Lehmann's bounds on four ¹A₁ levels of BH₃⁶⁺ (tall pyramid, R = 1.25 bohr)

Two electrons move in the continuum around fixed nuclei: H(1), H(2) and H(3) form an equilateral triangle of side R, and B is 3R/2 from each of them, where R = 1.25. In atomic units Ĥ = h₁ + h₂ + 1/r₁₂, with h = −∇²/2 − 5/r_B − 1/r_H(1) − 1/r_H(2) − 1/r_H(3). Energies omit the nuclear repulsion, 3·1/1.25 + 3·5/1.875 = 10.4. The point group is C3v, with B at (0, 0, 0.65), H(1) at (0.72, 0, −1.08), H(2) at (−0.36, 0.63, −1.08) and H(3) at (−0.36, −0.63, −1.08). In the sector ¹A₁ (totally symmetric), the levels are E₀ ≤ E₁ ≤ …, with each multiplet counted once. Enclose the lowest few together.

Energy bounds are rounded outwards (lower ones and ρ down, upper ones up), and certified gaps are rounded up. Heights above E₀ and their percentages come from the printed bounds.

The states of h below −1.85 are counted by the eigenvalues above 1 of its Birman–Schwinger kernel. Expanding that in 1540 Sturmians, with a bound on the rest, shows that eigenvalue number 23 is at most 0.98, so there are only 22: 8×a₁ + 7×e. Gaussian orbitals |i⟩ approximate those, and 5×a₁ + 4×e more allow for correlation. Bounds on their residuals prove h ≥ Σ eᵢ|i⟩⟨i| − 1.85(1 − P), where P projects on all 35. These are the main ones used below, with their radius about the centre of charge, their mean inverse distance from each kind of centre (which shows where they sit) and their e:

orbital | √⟨r²⟩ | ⟨1/r_B⟩ | ⟨1/r_H(1)⟩ | e
1a₁ | 0.731 | 5.00 | 0.53 | −14.118
2a₁ | 1.04 | 1.00 | 0.94 | −5.549
3a₁ | 1.55 | 1.30 | 0.42 | −4.356
4a₁ | 1.4 | 0.93 | 0.94 | −4.034
5a₁ | 2.1 | 0.60 | 0.55 | −2.809
6a₁ | 2.4 | 0.56 | 0.61 | −2.280
7a₁ | 2.8 | 0.62 | 0.31 | −2.248

Without repulsion a configuration has its bare energy, the sum of its e. A state with an electron outside P is only known to lie above −14.118 − 1.85 = −15.968, a ceiling on every bound from these orbitals. Bazley's projection restores part of the repulsion: by Cauchy–Schwarz, 1/r₁₂ is at least the operator that is (Q r₁₂ Q)⁻¹ on a set Q of configurations and 0 elsewhere, so that replacement lowers every level.

Alone in Q, a configuration is lifted by 1/⟨r₁₂⟩, which is less than its true ⟨1/r₁₂⟩, while the others stay at their bare energies. The lowest few are:

sector | configuration | bare | ⟨r₁₂⟩ | bare + 1/⟨r₁₂⟩ | ⟨1/r₁₂⟩
¹A₁ | (1a₁)² | −14.118 − 14.118 = −28.236 | 0.4373 | −25.95 | 3.13
¹A₁ | 1a₁ 2a₁ | −14.118 − 5.549 = −19.667 | 1.338 | −18.92 | 0.997
¹A₁ | 1a₁ 3a₁ | −14.118 − 4.356 = −18.474 | 1.098 | −17.56 | 1.27
¹A₁ | 1a₁ 4a₁ | −14.118 − 4.034 = −18.152 | 1.661 | −17.55 | 0.920
¹A₁ | 1a₁ 5a₁ | −14.118 − 2.809 = −16.927 | 2.113 | −16.45 | 0.590
¹A₁ | 1a₁ 6a₁ | −14.118 − 2.280 = −16.398 | 2.650 | −16.02 | 0.560
¹A₁ | 1a₁ 7a₁ | −14.118 − 2.248 = −16.366 | 2.333 | −15.94 | 0.603

That projection supplies a ρ ≤ Eₙ. Take the lowest n Ritz functions ψ of K correlated Gaussians, with upper bounds λ and residuals r = (Ĥ − λ)ψ. If their matrix of (Ĥ − x)(Ĥ − ρ) has k negative eigenvalues, then at least k levels lie between x and ρ, so Eₙ₋ₖ > x. That is Lehmann's bound. Even with half its kinetic energy, h is certified to stay above −30. So with T the electrons' kinetic energy and any s > 0, Ĥ + c ≥ (T + s)/2 for c = 60 + s/2. Dividing the product by Ĥ + c gives a weighted bound, in which (ρ + c)μ takes the place of ‖r‖² when x is near λ, for a certified μ ≥ 2⟨r|(T + s)⁻¹|r⟩. For comparison, "one by one" estimates the gap from applying that to single functions from the top down, each taking as its ρ the better of the result for the level above and Bazley's bound on it.

¹A₁ has 13·14/2 (a₁⊗a₁) + 11·12/2 (e⊗e) = 157 configurations. With Q made from the lowest orbitals:

orbitals | size of Q | E₀ ≥ | E₁ ≥ | E₂ ≥ | E₃ ≥ | E₄ ≥
1 | 1 | −25.950 | −19.667 | −18.474 | −18.152 | −16.927
2 | 3 | −25.931 | −18.910 | −18.474 | −18.152 | −16.927
4 | 4 | −25.927 | −18.908 | −18.474 | −18.152 | −16.927
5 | 7 | −25.889 | −18.906 | −18.152 | −17.531 | −16.927
8 | 13 | −25.868 | −18.862 | −17.544 | −17.416 | −16.927
13 | 25 | −25.861 | −18.854 | −17.541 | −17.413 | −16.436
22 | 64 | −25.843 | −18.847 | −17.507 | −17.369 | −16.429
28 | 100 | −25.807 | −18.831 | −17.496 | −17.331 | −16.403
35 | 157 | −25.527 | −18.806 | −17.395 | −17.261 | −16.390

Take n = 4, ρ = −16.39, s = 20 and c = 70. In brackets is each Ritz value's gap to its weighted lower bound, with both rounded outwards:

K | λ₀ | λ₁ | λ₂ | λ₃ | seconds
4 | −23.106 (no bound) | −16.738 (no bound) | −15.158 (no bound) | −14.994 (no bound) | 0.6
8 | −24.766 (33.346) | −18.317 (33.929) | −16.837 (17.174) | −16.625 (13.426) | 1.1
16 | −25.171 (6.237) | −18.673 (9.971) | −17.203 (8.893) | −17.041 (4.073) | 2.2
32 | −25.224 (0.211) | −18.754 (1.222) | −17.314 (2.112) | −17.183 (1.643) | 6.4
64 | −25.236 (0.016) | −18.769 (0.092) | −17.328 (0.259) | −17.207 (0.298) | 19
128 | −25.2373 (0.0020) | −18.7711 (0.0090) | −17.330 (0.028) | −17.210 (0.044) | 71

At K = 128, the certified gaps compare with the estimates from the matrix's diagonal alone:

level | ‖r‖²/(ρ − λ) | unweighted gap | μ(ρ + c)/(ρ − λ) | weighted gap | one by one
E₀ | 15.2/8.8473 ≈ 1.7 | 4.6 | 0.000317·53.61/8.8473 ≈ 0.0019 | 0.0020 | 0.0025
E₁ | 9.10/2.3811 ≈ 3.8 | 10 | 0.000399·53.61/2.3811 ≈ 0.0090 | 0.0090 | 0.015
E₂ | 10.1/0.940 ≈ 11 | 9.1 | 0.000468·53.61/0.940 ≈ 0.027 | 0.028 | 0.32
E₃ | 10.3/0.820 ≈ 13 | 5.4 | 0.000650·53.61/0.820 ≈ 0.042 | 0.044 | 0.042

Unweighted, λ − ‖r‖²/(ρ − λ) is lower for the top function (about −30.21) than for the first (−26.94), and counting down from ρ gives the lowest bound to E₀.

level | leading configurations (uncertified) | best enclosure | height above E₀
E₀ | (1a₁)² 98% | [−25.2393, −25.2373] | —
E₁ | 1a₁ 2a₁ 93%, 1a₁ 4a₁ 5% | [−18.7801, −18.7711] | [6.4572, 6.4682] (±0.085%)
E₂ | 1a₁ 3a₁ 75%, 1a₁ 4a₁ 18% | [−17.358, −17.330] | [7.8793, 7.9093] (±0.19%)
E₃ | 1a₁ 4a₁ 71%, 1a₁ 3a₁ 18% | [−17.254, −17.210] | [7.9833, 8.0293] (±0.29%)